Lower bounds from smaller clusters, for a biexciton with hole mass 1.5 and electron mass 1

Four point charges move in continuous three-dimensional space, with H = Σ pᵢ²/2mᵢ + Σᵢ<ⱼ qᵢqⱼ/rᵢⱼ and ħ = 1. Particles 1 to 4 have charges +1, +1, −1, −1 and masses 1.5, 1.5, 1, 1. E is the bottom of the spectrum, at zero total momentum, with identical particles symmetric in space. Labels such as 13 name groups of particles. Bound E by splitting H.

Bounds are rounded outwards (lower ones down, upper ones up), with the hydrogen molecules' inverse masses rounded down. Gaps, and percentages of them, come from the printed numbers.

If H is split into pieces, E is at least the sum of their ground energies. An attraction −g/r with kinetic energy νk²/2, where the momentum k is conjugate to the separation, has the ground energy −g²/(2ν). An isolated pair has ν = 1/mᵢ + 1/mⱼ:
attracting pairs | g | ν | energy alone
13, 14, 23, 24 | 1 | 5/3 | −0.3

Drop the repulsions (12, 34) and divide each particle's kinetic energy equally among its attractions. Rounded down, the pairs get ν₁₃ = ν₁₄ = ν₂₃ = ν₂₄ = 5/6, so E ≥ −½[4 × 1/(5/6)] = −2.4000. Tuning the shares was found to gain under 1%.

At zero total momentum p₁ can be eliminated, and any combination Σcₙpₙ with cⱼ − cᵢ = 1 (and c₁ = 0) is conjugate to the separation of i and j. A semidefinite program picks
k₁₃ = 0.526p₂ + p₃ + 0.356p₄, ν₁₃ = 1.204
k₁₄ = 0.526p₂ + 0.356p₃ + p₄, ν₁₄ = 1.204
k₂₃ = −0.526p₂ + 0.474p₃ − 0.169p₄, ν₂₃ = 1.204
k₂₄ = −0.526p₂ − 0.169p₃ + 0.474p₄, ν₂₄ = 1.204
To three decimals, Σνk² is 1.332p₂² + 1.661p₃² + 1.661p₄² + 1.331p₂·p₃ + 1.331p₂·p₄ + 1.329p₃·p₄, and twice the kinetic energy is 1.333p₂² + 1.667p₃² + 1.667p₄² + 1.333p₂·p₃ + 1.333p₂·p₄ + 1.333p₃·p₄. Unrounded, the latter minus the former is positive semidefinite. So E ≥ −½[4 × 1/1.204] ≥ −1.6612.

A triple can also keep part of a repulsion. Each takes a positive part of the kinetic form, which fixes its three ν (rounded here, with their shares of the isolated values; the rest of each is spent in triples that lack that pair). Its energy is at least inf (hφ)/φ for its Hamiltonian h and any φ > 0 (Barta). Here log φ is a polynomial of 255 terms in compactified distances, and Bernstein expansions verify the infimum. With optimized shares:
134 (and likewise 234): potential −0.47/r₁₃ − 0.47/r₁₄ + 0.5/r₃₄, with ν₁₃ = 0.7210 (43%), ν₁₄ = 0.7210 (43%), ν₃₄ = 0.1059 (5.3%). Its pair 13 alone would have −0.1532, and the triple is above −0.16314.
123 (and likewise 124): potential −0.53/r₁₃ − 0.53/r₂₃ + 0.5/r₁₂, with ν₁₃ = 0.8946 (54%), ν₂₃ = 0.8946 (54%), ν₁₂ = 0.0798 (6.0%). Its pair 13 alone would have −0.1570, and the triple is above −0.18523.
So E ≥ −2 × 0.16314 − 2 × 0.18523 ≥ −0.6968.

Alternatively, keep all six forces. At each distance R of its nuclei, a hydrogen molecule's electrons lie above the clamped curve W(R), which includes 1/R and is bounded below separately. Let −ε(s) be the resulting lower bound on the nuclear motion sk²/2 + W, so that ε(0) = 1.1746. Let 3 and 4 play the molecule's electrons, with an inverse mass of at least a = 1, and keep only the relative motion of 1 and 2, whose inverse masses, rounded down, add up to ν = 1.3332. Scaling gives s = ν/a ≥ 1.3, and E ≥ −ε/a = −1.0118/1 ≥ −1.0118. Better, give a share θ of the whole potential to this molecule, with a = 0.98, and the rest to a second, of opposite charges, in which 1 and 2 play the electrons, with inverse mass b = 0.6366. What is left lets the nuclei vibrate with s = (1.3332 − 2b)/a ≥ 0.061 and (2 − 2a)/b ≥ 0.062. So E ≥ −1.1060θ²/a − 1.1055(1 − θ)²/b, whose maximum, near θ = 0.606, is at least −0.6841. The value ε = 1.0118 isn't set by the well, but is all that is proved about W beyond R = 170.

From above, 200 correlated Gaussians give E ≤ −0.6202, in ball arithmetic. Relative to that energy:
pieces | E ≥ | gap | seconds
pairs, equal shares | −2.4000 | 287% | –
pairs, mixed momenta | −1.6612 | 168% | 0.02
triples | −0.6968 | 12% | 36
one hydrogen molecule | −1.0118 | 63% | –
two hydrogen molecules | −0.6841 | 10% | –
Thus −0.6841 ≤ E ≤ −0.6202, from the row for two hydrogen molecules. Triples close 93% of the gap that pairs leave.

The rest is uncertified. The triples' own trial energies add up to −0.6946, so up to about 2.9% of their gap comes from bounding them, and the rest from the splitting. With the repulsions dropped, the best triples would give about −1.61. In the Gaussian state the repulsion is 0.271 (12) and 0.265 (34), or 51% of the pairs' gap of 1.0410. Each triple's mean in that state exceeds its bound. The last column is the loss, relative to |E|, of the best splitting without that triple and its copies.
triple | mean | excess, over all copies | loss without it
134 (×2) | −0.14288 | 0.04052 | 57%
123 (×2) | −0.16726 | 0.03594 | 66%

The relaxations' optimal ⟨1/r⟩, beside the Gaussian state's:
pairs | coupling | pairs' optimum | triples' optimum | Gaussians
12 | +1 | dropped | 0.27 | 0.271
13, 14, 23, 24 | −1 | 0.831 | 0.48 | 0.444
34 | +1 | dropped | 0.24 | 0.265